Forces and potentials from energy bounds for ¹A₁, ³B₂ and ³A₁ in LiHe₂⁵⁺ (isosceles triangle with apex angle 90°, R = 1 bohr)

Two electrons move in the continuum around fixed nuclei: He(1) and He(2) are each a distance R from Li, at an angle of 90°, where R = 1. In atomic units Ĥ = h₁ + h₂ + 1/r₁₂, with h = −∇²/2 − 2/r_He(1) − 3/r_Li − 2/r_He(2). Energies omit the nuclear repulsion, 2·6/1 + 4/1.4142 ≈ 14.828. The point group is C2v, with He(1) at (0, 0.71, −0.30), Li at (0, 0, 0.40) and He(2) at (0, −0.71, −0.30). In each of the sectors ¹A₁ (totally symmetric), ³B₂ (transforming like y) and ³A₁, the levels are E₀ ≤ E₁ ≤ …, with each multiplet counted once. What does an enclosure of E₀ prove about the exact state?

Bounds are rounded outwards (lower ones and ρ down, upper ones up), and the factor 2λ + 2c − s is rounded up. Relative widths come from the printed numbers.

Certified lower bounds on the levels of h include −8.719 (1a₁), −5.658 (1b₂), −5.573 (2a₁), −3.498 (3a₁), −2.918 (2b₂) and −2.913 (4a₁). Their sums bound the levels of Ĥ, as the repulsion is positive. Bazley's projection, 1/r₁₂ ≥ (Q r₁₂ Q)⁻¹ with Q spanned by the pairs of 39 orbitals, restores part of it:

sector | some low configurations without repulsion | Bazley's E₀ ≥ | Bazley's E₁ ≥
¹A₁ | (1a₁)² −17.438, 1a₁ 2a₁ −14.292, 1a₁ 3a₁ −12.217 | −15.896 | −13.024
³B₂ | 1a₁ 1b₂ −14.377, 1a₁ 2b₂ −11.637, 1b₂ 2a₁ −11.231 | −13.490 | −10.921
³A₁ | 1a₁ 2a₁ −14.292, 1a₁ 3a₁ −12.217, 1a₁ 4a₁ −11.632 | −13.385 | −11.479

A normalized ψ of K correlated Gaussians has λ = ⟨Ĥ⟩ and r = (Ĥ − λ)ψ. Even with half its kinetic energy, h is certified to stay above −13.8. So with T the electrons' kinetic energy and any s > 0, Ĥ + c ≥ (T + s)/2 for c = 27.6 + s/2. Given ρ ≤ E₁ and μ ≥ ⟨r|(Ĥ + c)⁻¹|r⟩, the weighted Temple inequality bounds λ − E₀ by ε = μ(ρ + c)/(ρ − λ). Where Bazley's bound on E₀ is closer, ε is the distance to that. The part χ of ψ orthogonal to the exact state lies above ρ and has ⟨χ|Ĥ − E₀|χ⟩ ≤ ε, so ‖χ‖² ≤ b = ε/(ρ − λ) and ⟨χ|T|χ⟩ ≤ τ = 2ε + (2λ + 2c − s)b. By hydrogen's inequality ⟨χ|1/r|χ⟩ ≤ ‖χ‖‖∇χ‖, its 1/r₁₂ is at most √(bτ), and its Σ1/r over both electrons twice that. For an operator A ≥ 0, √⟨A⟩ obeys the triangle inequality, so the exact mean lies between the two values (√⟨ψ|A|ψ⟩ ± √⟨χ|A|χ⟩)², once the larger is divided by 1 − b. Each step is rounded outwards, with μ covering the rounding of λ, and each ± has one more unit in its last digit for the rounding of the root before it.

¹A₁ has ρ = −13.024, s = 5 and c = 30.1. Some smaller bases give:

K | λ | μ | ε | b | τ | √(T in ψ) ± √τ | exact T
32 | −15.7893 | 0.00245 | 0.0152 | 0.00550 | 0.161 | 2.697 ± 0.403 | [5.2, 9.7]
64 | −15.79025 | 0.000270 | 0.00167 | 0.000604 | 0.0177 | 2.697 ± 0.135 | [6.5, 8.1]
128 | −15.790343 | 2.56×10⁻⁵ | 0.000159 | 5.75×10⁻⁵ | 0.00168 | 2.6967 ± 0.0411 | [7.05, 7.50]

At K = 256 (82 s), λ = −15.7903517 and μ = 3.21×10⁻⁶. Rounding up, ε = 0.0000199, b = 0.0000199/2.7663517 = 7.20×10⁻⁶, τ = 2·0.0000199 + 23.62·7.20×10⁻⁶ = 0.000210 and √(bτ) = 3.89×10⁻⁵.

A | mean in ψ | its root ± √(bound in χ) | exact mean | relative width
T | 7.27223 | 2.6967 ± 0.0146 | [7.19, 7.36] | 2.3%
1/r₁₂ | 1.502015 | 1.22557 ± 0.00625 | [1.486, 1.518] | 2.1%
Σ1/r_He(1) | 2.362218 | 1.53695 ± 0.00884 | [2.335, 2.390] | 2.3%
Σ1/r_Li | 5.038574 | 2.24468 ± 0.00884 | [4.998, 5.079] | 1.6%

³B₂ has ρ = −10.921, s = 5 and c = 30.1. Some smaller bases give:

K | λ | μ | ε | b | τ | √(T in ψ) ± √τ | exact T
32 | −13.4689 | 0.00265 | 0.0200 | 0.00785 | 0.262 | 2.766 ± 0.513 | [5.0, 10.9]
64 | −13.46987 | 0.000322 | 0.00243 | 0.000954 | 0.0319 | 2.766 ± 0.180 | [6.6, 8.7]
128 | −13.469993 | 3.50×10⁻⁵ | 0.000264 | 0.000104 | 0.00347 | 2.7665 ± 0.0591 | [7.33, 7.99]

At K = 256 (85 s), λ = −13.4700043 and μ = 5.23×10⁻⁶. Rounding up, ε = 0.0000394, b = 0.0000394/2.5490043 = 1.55×10⁻⁵, τ = 2·0.0000394 + 28.26·1.55×10⁻⁵ = 0.000517 and √(bτ) = 8.96×10⁻⁵.

A | mean in ψ | its root ± √(bound in χ) | exact mean | relative width
T | 7.65326 | 2.7665 ± 0.0229 | [7.52, 7.79] | 3.5%
1/r₁₂ | 0.877397 | 0.93669 ± 0.00948 | [0.859, 0.896] | 4.2%
Σ1/r_He(1) | 2.69587 | 1.6419 ± 0.0135 | [2.651, 2.741] | 3.3%
Σ1/r_Li | 3.73906 | 1.9337 ± 0.0135 | [3.68, 3.80] | 3.2%

³A₁ has ρ = −11.479, s = 5 and c = 30.1. Some smaller bases give:

K | λ | μ | ε | b | τ | √(T in ψ) ± √τ | exact T
32 | −13.3594 | 0.00434 | 0.0256 | 0.0137 | 0.442 | 2.887 ± 0.666 | [4.9, 12.8]
64 | −13.36111 | 0.000491 | 0.00486 | 0.00259 | 0.0835 | 2.887 ± 0.290 | [6.7, 10.2]
128 | −13.361284 | 5.85×10⁻⁵ | 0.000579 | 0.000308 | 0.00993 | 2.8872 ± 0.0998 | [7.7, 9.0]

At K = 256 (76 s), λ = −13.3613031 and μ = 9.40×10⁻⁶. Rounding up, ε = 0.0000930, b = 0.0000930/1.8823031 = 4.95×10⁻⁵, τ = 2·0.0000930 + 28.48·4.95×10⁻⁵ = 0.00160 and √(bτ) = 0.000282.

A | mean in ψ | its root ± √(bound in χ) | exact mean | relative width
T | 8.33588 | 2.8872 ± 0.0401 | [8.10, 8.57] | 5.6%
1/r₁₂ | 0.89817 | 0.9477 ± 0.0169 | [0.866, 0.931] | 7.2%
Σ1/r_He(1) | 2.47536 | 1.5733 ± 0.0239 | [2.40, 2.56] | 6.5%
Σ1/r_Li | 4.23131 | 2.0570 ± 0.0239 | [4.13, 4.34] | 5.0%

The total energy E is E₀ ∈ [λ − ε, λ] plus the centres' own [14.8284, 14.8285]. The virial theorem gives the force on a uniform stretch, −R dE/dR = E + ⟨T⟩:

state | E | E + ⟨T⟩ | dE/dR | the frame tends to
¹A₁ | [−0.9620, −0.9618] | [6.2280, 6.3982] | [−6.40, −6.22] | expand
³B₂ | [1.3583, 1.3585] | [8.8783, 9.1485] | [−9.15, −8.87] | expand
³A₁ | [1.4670, 1.4672] | [9.5670, 10.0372] | [−10.04, −9.56] | expand

The exact means are ordered (with overlapping ones in braces) as follows.
T: ¹A₁ < ³B₂ < ³A₁
1/r₁₂: {³B₂, ³A₁} < ¹A₁
Σ1/r_He(1): ¹A₁ < ³A₁ < ³B₂
Σ1/r_Li: ³B₂ < ³A₁ < ¹A₁